Quantum Max Cut on a polyhedron of 16 triangles and 2 quadrilaterals, with weights

On 12 qubits, hᵢⱼ = (1 − SWAPᵢⱼ)/2 projects on a singlet. Bound the top eigenvalue λ of Σ w hᵢⱼ over the 28 edges:
w = 3 on the path 4–5–…–10, 1–5, 1–12, 2–9, 2–12, 3–7, 3–9, 4–7, 5–7, 5–11, 5–12, 7–9, 9–12, 10–12, 11–12
w = 2 on 1–2, 1–4, 2–3, 3–4, 6–8, 6–11, 8–10, 10–11

Bounds are rounded outwards (lower ones down, upper ones up). Percentages come from the printed bounds, and the share of λ that the matching achieves is rounded down.

Any state's score bounds λ from below. A maximum cut, {1,3,7,8,11,12} | {2,4,5,6,9,10}, misses 1–12, 2–9, 3–7, 4–5, 5–6, 7–8, 9–10, 11–12, and scores 52/2 as a product state. Singlets on the matching 1–2, 3–4, 5–11, 6–7, 8–9, 10–12 leave 1/4 on the other edges, and score 16 + 60/4 = 31.

From above, a star of d edges has Σh ≤ (d+1)/2, so the positive parts of 2⟨h⟩ − 1 form a fractional matching. Its dual, yᵢ + yⱼ ≥ w with y = 2 on {5,7,9,12} and 1 on {1,2,3,4,6,8,10,11}, gives λ ≤ (76 + 16)/2 = 46.

Squares of Hermitian operators are nonnegative, and expand by h² = h and {hᵢⱼ, hᵢₖ} = (hᵢⱼ + hᵢₖ − hⱼₖ)/2. Images are under the 16 symmetries generated by (2 4)(5 12)(6 10)(7 9), (1 2)(3 4)(5 9)(6 8)(10 11) and (1 6)(2 8)(3 10)(4 11)(7 12).
  (4 − (h₁,₅ + h₄,₅ + h₅,₆ + h₅,₁₁) − 2(h₅,₇ + h₅,₁₂))² ≤ 16 − 3.5(h₁,₅ + h₄,₅ + h₅,₆ + h₅,₁₁) − 6(h₅,₇ + h₅,₁₂) − 0.5(h₁,₄ + h₆,₁₁) − (h₁,₁₂ + h₄,₇ + h₆,₇ + h₁₁,₁₂) (non-edges dropped), weight 4, 4 images
  (3 − 2(h₁,₂ + h₁,₁₂ + h₂,₁₂))² = 9 − 6(h₁,₂ + h₁,₁₂ + h₂,₁₂), weight 5, 8 images
The weighted sum is ≥ 0, with constant 4×4×16 + 8×5×9 = 616. Dropping non-edges, each coefficient of −h should reach 16w:
  8 edges like 1–2: 4×0.5 + 5×6 = 32
  16 edges like 1–5: 4×3.5 + 4×1 + 5×6 = 48
  5–7, 5–12, 7–9, 9–12: 2×4×6 = 48
So λ ≤ 616/16 = 38.5.

Diagonalization certifies 34.2154 ≤ λ ≤ 34.2155. Measured from the lower end, the stars are 34% off and these squares 13%. At level k of a hierarchy, a semidefinite program finds the best sum of squares of degree-k polynomials in Paulis or swaps:
  Pauli level 1 (9 moments): λ ≤ 44.4559, 30% off
  swap level 1 (131 moments): λ ≤ 35.6821, 4.3% off
  Pauli level 2 (131 moments, 0.2 s): λ ≤ 35.2241, 2.9% off

Uncertified ⟨h⟩ at swap level 1 (in brackets, the top eigenstate), for one edge of each symmetry class: 0.54 (0.67) on 1–2, 0.47 (0.34) on 1–5, 0.38 (0.60) on 5–7.

Total spin 6 scores 0. For each lower total spin S, the top eigenvalue, and its bound from swap level 1 with ⟨hS²⟩ = S(S+1)⟨h⟩ imposed:
  S = 5, irrep [11,1], dimension 12 − 1 = 11: 12; bound 12.004
  S = 4, irrep [10,2], dimension 66 − 12 = 54: 21.843; bound 22.155
  S = 3, irrep [9,3], dimension 220 − 66 = 154: 27.082; bound 28.661
  S = 2, irrep [8,4], dimension 495 − 220 = 275: 31.973; bound 32.641
  S = 1, irrep [7,5], dimension 792 − 495 = 297: 33.541; bound 34.763
  S = 0, irrep [6,6], dimension 924 − 792 = 132: 34.215; bound 35.675
Only S = 0 and 1 have bounds reaching λ.

By the printed squares alone, the matching achieves 31/38.5 ≥ 80.5% of λ.